The size of the ground state of a charge with two screening lengths, from energies alone

In the continuum in three dimensions, H = −½∇² + V(r) in atomic units, with V(r) = −(12e^(−r) + 2e^(−4r))/r. Without its wavefunction, bound the ground state's kinetic energy ⟨T⟩, ⟨r²⟩, ⟨1/r⟩, the density at the origin, and the polarizability α, defined by the second-order shift −½αF² under a potential Fz. Each gap is relative to the middle of its interval.

Bounds are rounded outwards (lower ones down, upper ones up), and the least transition energy Δ is rounded down. Gaps and other percentages come from the printed numbers.

Validated node counts give −80.06154 < E < −80.06153 for the ground state, and put the lowest p level above −10.11891. So every dipole transition costs at least Δ = 69.9426. The Thomas–Reiche–Kuhn sum Σ(Eₙ − E)|⟨n|z|0⟩|² = 0.5 then gives ⟨r²⟩ ≤ 1.5/Δ ≤ 0.021447 and ⟨T⟩ ≥ 3Δ/4 ≥ 52.456 (Bertlmann–Martin).

For any f, the ground-state energy E(δ) of H + δf is concave in δ, with slope ⟨f⟩ at 0. So ⟨f⟩ lies between (E(δ) − E)/δ and (E − E(−δ))/δ, which need only lower bounds on E(±δ) and the upper bound on E. A numerical wavefunction was used to choose the size of δ, but any δ gives valid bounds.

For f = T, which changes the mass:
δ | E(δ) above | lower | E(−δ) above | upper | gap
0.1 | −71.34 | 87 | −90.77 | 108 | 22%
0.02 | −78.1762 | 94.2 | −82.0252 | 98.2 | 4.2%
0.004 | −79.67836 | 95.79 | −80.44785 | 96.58 | 0.82%

For f = r², H − δf is unbounded below, which gives no upper bound:
δ | E(δ) above | lower
500 | −73.01388 | 0.0140
100 | −78.53245 | 0.01529
20 | −79.74895 | 0.015629

For f = 1/r:
δ | E(δ) above | lower | E(−δ) above | upper | gap
0.5 | −73.2539 | 13.61 | −87.1234 | 14.13 | 3.7%
0.1 | −78.6797 | 13.81 | −81.4536 | 13.93 | 0.87%
0.02 | −79.78435 | 13.859 | −80.33914 | 13.881 | 0.16%

For f = V′ = 12(1 + r)e^(−r)/r² + 2(1 + 4r)e^(−4r)/r²:
δ | E(δ) above | lower | E(−δ) above | upper | gap
0.001 | −75.0317 | 5029 | −85.8608 | 5800 | 14%
0.0002 | −78.99973 | 5309 | −81.15394 | 5463 | 2.9%
0.00004 | −79.84678 | 5368 | −80.27753 | 5400 | 0.59%

From ⟨T⟩ ≤ 96.58, Heisenberg's inequality gives ⟨r²⟩ ≥ 1.125/⟨T⟩ ≥ 0.011648, and its Coulomb version gives ⟨1/r⟩ ≤ √(⟨T⟩/0.5) ≤ 13.899. The first is exact for a Gaussian and the second for an exponential. At the uncertified true values, ⟨T⟩ ≈ 96.185, ⟨r²⟩ ≈ 0.015723 and ⟨1/r⟩ ≈ 13.870, these two inequalities miss by 26% and at most 0.02%, while the sum rule misses ⟨r²⟩ by 36% and ⟨T⟩ by 45%.

Altogether 0.015629 ≤ ⟨r²⟩ ≤ 0.021447. Since α = 2Σ|⟨n|z|0⟩|²/(Eₙ − E), Cauchy–Schwarz with the sum rule gives α ≥ ⟨r²⟩²/2.25 ≥ 0.000108 (Kirkwood), and replacing each denominator by Δ gives α ≤ 2⟨r²⟩/(3Δ) ≤ 0.000205. By Schwinger's identity, |ψ(0)|² = ⟨V′⟩/(2π) is between 854.3 and 859.5.

The same steps for other parameters, each with its own small δ:
- V = −(4e^(−r) + 2e^(−4r))/r has Δ = 9.2955 and 6.971 ≤ ⟨T⟩ ≤ 15.61, so 0.07206 ≤ ⟨r²⟩ ≤ 0.1614, which miss the uncertified 0.10230 by 30% and 58%. Concavity gives ⟨r²⟩ ≥ 0.1016, so 0.00458 ≤ α ≤ 0.0116.
- V = −(4e^(−r) + 2e^(−10r))/r has Δ = 6.5801 and 4.935 ≤ ⟨T⟩ ≤ 11.98, so 0.09390 ≤ ⟨r²⟩ ≤ 0.228, which miss the uncertified 0.13931 by 33% and 64%. Concavity gives ⟨r²⟩ ≥ 0.1384, so 0.00851 ≤ α ≤ 0.0231.
- V = −(4e^(−r) + 10e^(−4r))/r has Δ = 60.331 and 45.24 ≤ ⟨T⟩ ≤ 91.87, so 0.01224 ≤ ⟨r²⟩ ≤ 0.02487, which miss the uncertified 0.016910 by 28% and 47%. Concavity gives ⟨r²⟩ ≥ 0.01678, so 0.000125 ≤ α ≤ 0.000275.
- V = −(4e^(−r) + 10e^(−10r))/r has Δ = 32.391 and 24.29 ≤ ⟨T⟩ ≤ 70.09, so 0.01605 ≤ ⟨r²⟩ ≤ 0.04631, which miss the uncertified 0.024659 by 35% and 88%. Concavity gives ⟨r²⟩ ≥ 0.02443, so 0.000265 ≤ α ≤ 0.000954.
- V = −(12e^(−r) + 2e^(−10r))/r has Δ = 65.213 and 48.90 ≤ ⟨T⟩ ≤ 92.86, so 0.01211 ≤ ⟨r²⟩ ≤ 0.02301, which miss the uncertified 0.016552 by 27% and 39%. Concavity gives ⟨r²⟩ ≥ 0.01643, so 0.000119 ≤ α ≤ 0.000236.